Confining the equilibrium size of ¹Σ⁺ in two electrons on charges 1/2, 1/3, 1/3 and 1/3 (line)

Two electrons move in the continuum around fixed point charges: X(1), X(2), X(3) and X(4) lie on a line in that order, with spacing R. In atomic units Ĥ = h₁ + h₂ + 1/r₁₂ + C/R, with h = −∇²/2 − (1/2)/r_X(1) − (1/3)/r_X(2) − (1/3)/r_X(3) − (1/3)/r_X(4). Here C/R is the centres' exact repulsion, so C is 2·(1/9)/1 + (1/6)/1 + (1/9)/2 + (1/6)/2 + (1/6)/3 ≈ 0.583. The point group is C∞v, of whose rotations about the z axis only multiples of 45° are used to sort the states. E(R) is the lowest level in ¹Σ⁺ (totally symmetric). Where is its minimum, with the shape held fixed?

Bounds are rounded outwards (lower ones down, upper ones up), C is rounded down in the bound for small R, and each chord's constant term comes from its rounded slope. Gaps and percentages come from the printed numbers, and the gaps are rounded up.

At each size, h is replaced by certified lower bounds on its levels, and 1/r₁₂ by the smaller (Q r₁₂ Q)⁻¹ on a set Q of orbital pairs. That is Bazley's lower bound on E, and it also gives a ρ below the next level. A normalized ψ of K correlated Gaussians gives the upper bound λ, with residual r = (Ĥ − λ)ψ. For a shift c that makes Ĥ + c positive, (Ĥ − E)(Ĥ − ρ)/(Ĥ + c) ≥ 0. This weighted form of Temple's inequality puts E within the gap μ(ρ + c)/(ρ − λ) of λ, for a certified μ ≥ ⟨r|(Ĥ + c)⁻¹|r⟩, rounded up far enough to cover the rounding of λ. An uncertified scan with a small basis locates the well and guides the choice of sizes. At R = 1.7, where ρ = −0.222 and c = 1.287:

K | λ | weighted gap
8 | −0.3340 | 0.0110·1.065/0.1120 ≤ 0.1046
16 | −0.3380 | 0.00318·1.065/0.1160 ≤ 0.0292
32 | −0.33910 | 0.000632·1.065/0.11710 ≤ 0.00575
64 | −0.339326 | 0.000102·1.065/0.117326 ≤ 0.000926
128 | −0.3393606 | 1.10×10⁻⁵·1.065/0.1173606 ≤ 0.0000999
256 | −0.33936419 | 1.03×10⁻⁶·1.065/0.11736419 ≤ 0.00000935

The well's lowest upper bound is U = −0.33936419, at R = 1.7. Other sizes, each with its own c, can do with fewer Gaussians where they lie well above that:

R | Bazley | ρ | K | λ | weighted gap | best lower bound L | seconds
0.7 | −0.1856 | 0.008 | 8 | −0.1703 | 0.00984·1.725/0.1783 ≤ 0.0952 | −0.1856 | 14
1.25 | −0.3326 | −0.187 | 64 | −0.325723 | 8.14×10⁻⁵·1.257/0.138723 ≤ 0.000738 | −0.326461 | 16
1.54 | −0.3438 | −0.215 | 128 | −0.3381667 | 9.69×10⁻⁶·1.117/0.1231667 ≤ 0.0000879 | −0.3382546 | 20
1.645 | −0.3443 | −0.220 | 256 | −0.33924588 | 1.08×10⁻⁶·1.096/0.11924588 ≤ 0.00000993 | −0.33925581 | 58
1.677 | −0.3448 | −0.221 | 256 | −0.3393469 | 1.14×10⁻⁶·1.082/0.1183469 ≤ 0.0000105 | −0.3393574 | 59
1.7 | −0.3447 | −0.222 | 256 | −0.33936419 | 1.03×10⁻⁶·1.065/0.11736419 ≤ 0.00000935 | −0.33937354 | 58
1.718 | −0.3444 | −0.223 | 256 | −0.33934750 | 1.08×10⁻⁶·1.068/0.11634750 ≤ 0.00000992 | −0.33935742 | 41
1.755 | −0.3444 | −0.224 | 256 | −0.3392364 | 1.28×10⁻⁶·1.054/0.1152364 ≤ 0.0000118 | −0.3392482 | 52
1.89 | −0.3424 | −0.228 | 128 | −0.3381008 | 1.18×10⁻⁵·0.864/0.1101008 ≤ 0.0000926 | −0.3381934 | 29
2.35 | −0.3321 | −0.230 | 64 | −0.329465 | 0.000126·0.762/0.099465 ≤ 0.000966 | −0.330431 | 22
4 | −0.2938 | −0.231 | 8 | −0.2881 | 0.00924·0.644/0.0571 ≤ 0.1043 | −0.2938 | 21
8.5 | −0.2388 | −0.216 | 8 | −0.2355 | 0.00435·0.656/0.0195 ≤ 0.1464 | −0.2388 | 52
18 | −0.2063 | −0.202 | 8 | −0.2047 | 0.00116·0.706/0.0027 ≤ 0.3034 | −0.2063 | 34

Scaling lengths by R turns R²Ĥ into a kinetic energy plus R times a fixed potential, so R²E is concave and lies above its chords. Between sizes a and b, R²(E − U) is therefore at least its own chord less |U|(R − a)(b − R). Give each size with L > U the reach w = R√((L − U)/|U|), rounded down. By Cauchy–Schwarz, E stays above U between two sizes whose reaches add up to more than the step between them:

R | L − U | w | w + next w, against the step
0.7 | 0.15376419 | 0.471 | 0.714 > 0.55
1.25 | 0.01290319 | 0.243 | 0.331 > 0.29
1.54 | 0.00110959 | 0.088 | 0.1173 > 0.105
1.645 | 0.00010838 | 0.0293 | 0.0368 > 0.032
1.677 | 0.00000679 | 0.0075 | —
1.7 | −0.00000935 | no reach | —
1.718 | 0.00000677 | 0.00767 | 0.04007 > 0.037
1.755 | 0.00011599 | 0.0324 | 0.1434 > 0.135
1.89 | 0.00117079 | 0.111 | 0.492 > 0.46
2.35 | 0.00893319 | 0.381 | 1.841 > 1.65
4 | 0.04556419 | 1.46 | 6.08 > 4.5
8.5 | 0.10056419 | 4.62 | 15.82 > 9.5
18 | 0.13306419 | 11.2 | —

For small R, uniting the centres and dropping the electrons' repulsion (1s², charge 3/2) gives E ≥ −2.25 + 0.5833/R, which is at least −0.31 up to R = 0.3. Its reach there is 0.0882, and 0.5592 > 0.4 joins it to R = 0.7. For large R, the lowest level of h is above −0.1591 at R = 18 and never falls on stretching (Lieb and Simon), so from there on E ≥ −0.3182 > U. Over all R, then, E is lowest between R = 1.677 and 1.718 (±1.2%). The chords there, rounded down to R²E ≥ 0.97087501 − 1.14803797R and 0.98668083 − 1.15733551R, keep E above −0.3393824 and −0.3393766, so that minimum is in [−0.3393824, −0.33936419]. The minimum is between 0.15880863 and 0.1588269 below separated centres with one 1s electron on a charge 1/2 and one 1s electron on a charge 1/3 (−1/8 − 1/18 = −13/72), a depth known to ±0.0058%. Other ways of breaking up, or of changing shape, may lie lower. Bazley's bounds alone first exceed U at R = 1.25 and 2.35, going outwards.